Contact forces on a line: energy bounds for ABCD with masses 2 : 4 : 3 : 1

Particles on a continuous line, at zero total momentum, have H = Σpᵢ²/2mᵢ − Σgᵢⱼ δ(xᵢ − xⱼ), with ħ = 1, masses m_A = 2, m_B = 4, m_C = 3 and m_D = 1, and couplings g_AB = 1, g_AC = 4, g_AD = −1, g_BC = −1, g_BD = 1 and g_CD = 4. Bound the bottom E of the spectrum of ABCD, and test its stability.

Bounds given as decimals are rounded outwards (lower ones down, upper ones up), and decimal values of ε down. Percentages come from the printed numbers.

Pairs. If the kinetic energy is shared out as Σaᵢⱼpᵢⱼ², with pᵢⱼ conjugate to xᵢ − xⱼ, each attractive pair contributes at least −g²/4a. With μ the reduced mass, the naive a = 1/(6μ) drops the pairs' overall motion, and Hall and Post's a = (mᵢ + mⱼ)/(2μΣm) does not. Their optimized version also mixes spectators' momenta into each pᵢⱼ (particles are numbered alphabetically). Percentages are gaps to the best upper bound, relative to its size.
The attractive pairs AB, AC, BD and CD get a = (1/8, 5/36, 5/24, 2/9) and E ≥ −2 − 144/5 − 6/5 − 18 = −50 (238%), or a = (9/40, 5/24, 5/16, 4/15) and E ≥ −10/9 − 96/5 − 4/5 − 15 = −325/9 (144%). With p₁₂ = (p₁ − p₂)/2 + (72/235)p₃ + (93/470)p₄, p₁₃ = (p₁ − p₃)/2 − (6/79)p₂ − (19/79)p₄, p₂₄ = (p₂ − p₄)/2 − (5/154)p₁ − (23/308)p₃ and p₃₄ = (p₃ − p₄)/2 + (68/177)p₁ + (85/354)p₂, the shares can be a = (0.1716, 0.4017, 0.2005, 0.6011), rounded down, and E ≥ −19.32 (31%).

Orderings. Cut space into the orderings of the particles, and split each contact's g into shares y and y′ for the two orderings that meet there. In one ordering, give the particles numbers u that step up by y from left to right. Completing the squares |∂ᵢΨ + 2mᵢuᵢΨ|², with Σmu shifted to 0, absorbs those shares and leaves the energy ε = −2[Σmu² − (Σmu)²/Σm], so E ≥ min ε. One choice is y = g/2. Another is Barta's, 2mᵢuᵢ = −∂ᵢ ln ψ for ψ = exp(−Σκᵢⱼ|xᵢ − xⱼ|) with κ = μg, and then ε is ψ's local energy. Mirror images are counted together.
Here κ = 4/3 (AB), 24/5 (AC), −2/3 (AD), −12/7 (BC), 4/5 (BD) and 3 (CD).
ordering | ε for y = g/2 | 2mu from ψ | its ε
ABCD | −34/5 | −82/15, 236/105, 3/35, 47/15 | −13.02
ABDC | −146/5 | −82/15, 236/105, −43/15, 213/35 | −18.39
ACBD | −54/5 | −82/15, 123/35, −124/105, 47/15 | −14.62
ACDB | −306/5 | −82/15, 123/35, 23/15, 44/105 | −10.73
ADBC | −6/5 | −82/15, −67/15, 404/105, 213/35 | −25.47
ADCB | −46/5 | −82/15, −67/15, 333/35, 44/105 | −293/9
BACD | −226/5 | −44/105, −14/5, 3/35, 47/15 | −6.90
BADC | −76/5 | −44/105, −14/5, −43/15, 213/35 | −12.27
BCAD | −45/4 | −44/105, −333/35, 34/5, 47/15 | −1421/45
BDAC | −321/20 | −44/105, −23/15, −62/15, 213/35 | −11.65
CABD | −131/5 | −213/35, 62/15, −124/105, 47/15 | −15.53
CBAD | −5/4 | −213/35, −404/105, 34/5, 47/15 | −1543/63
Halving is limited by ACDB, where u = (0, 2, 4, 9/2) and E ≥ −2[109 − 28²/10] = −306/5 (314%). Barta's choice is limited by ADCB, and gives E ≥ −293/9 (120%).

Best shares. Maximizing min ε, with y + y′ ≥ g at each contact, is a convex problem, whose solution is rounded here. The last column compares its multipliers with the orderings' probabilities in the best one-term trial state, each rounded so that they add up to 1.
ordering | y | ε | probability
ABCD | 1.8, −0.3, 1.7 | −15.50 | 0.065 / 0.055
ABDC | 1.34, −1.42, 2.3 | −15.44 | 0.036 / 0.025
ACBD | 1.88, −0.7, 1.93 | −15.41 | 0.102 / 0.079
ACDB | 1.73, 1.22, −0.93 | −15.39 | 0.112 / 0.163
ADBC | −0.81, 2.42, −0.02 | −15.59 | 0.017 / 0.015
ADCB | −0.88, 2.78, −0.98 | −15.53 | 0.096 / 0.068
BACD | −0.8, 1.7, 1.38 | −15.54 | 0.145 / 0.189
BADC | −0.34, −0.73, 2.62 | −15.49 | 0.075 / 0.085
BCAD | −0.99, 2.3, −0.12 | −15.44 | 0.147 / 0.113
BDAC | −0.4, −0.27, 2.27 | −15.61 | 0.095 / 0.123
CABD | 2.12, −0.98, 1.4 | −15.56 | 0.081 / 0.060
CBAD | −0.01, 1.98, −0.19 | −15.41 | 0.029 / 0.025
So E ≥ −15.61, and with six decimals in y, E ≥ −15.49 (4.8%, 0.1 s).

Upper bounds. The state exp(−Σ c × gap between neighbours) is continuous if each rate c depends only on the two groups that the gap separates, and an ordering then has weight Π1/c, as does its mirror image.
Barta's ψ has c = 82/15 (A|BCD), 44/105 (B|ACD), 213/35 (C|ABD), 47/15 (D|ABC), 338/105 (AB|CD), 41/21 (AC|BD) and 149/15 (AD|BC), and the weighted mean of its unrounded ε gives E ≤ −13.23. Rates (5.5, 1.6, 7.3, 3.3, 5.2, 3.6, 8.7) give −14.55, and a sum of six such terms gives −14.78 (3.1 s).

Result. The same method bounds the fragments, whose energies are the break-up thresholds. For the whole cluster, −15.49 ≤ E ≤ −14.78. The thresholds obey E(ACD) ≥ −14.34, E(BD) + E(AC) ≥ −10.00, E(ABC) ≥ −9.84 and E(CD) + E(AB) ≥ −6.67, and the rest are no lower than the last, so ABCD is stable by at least 0.44.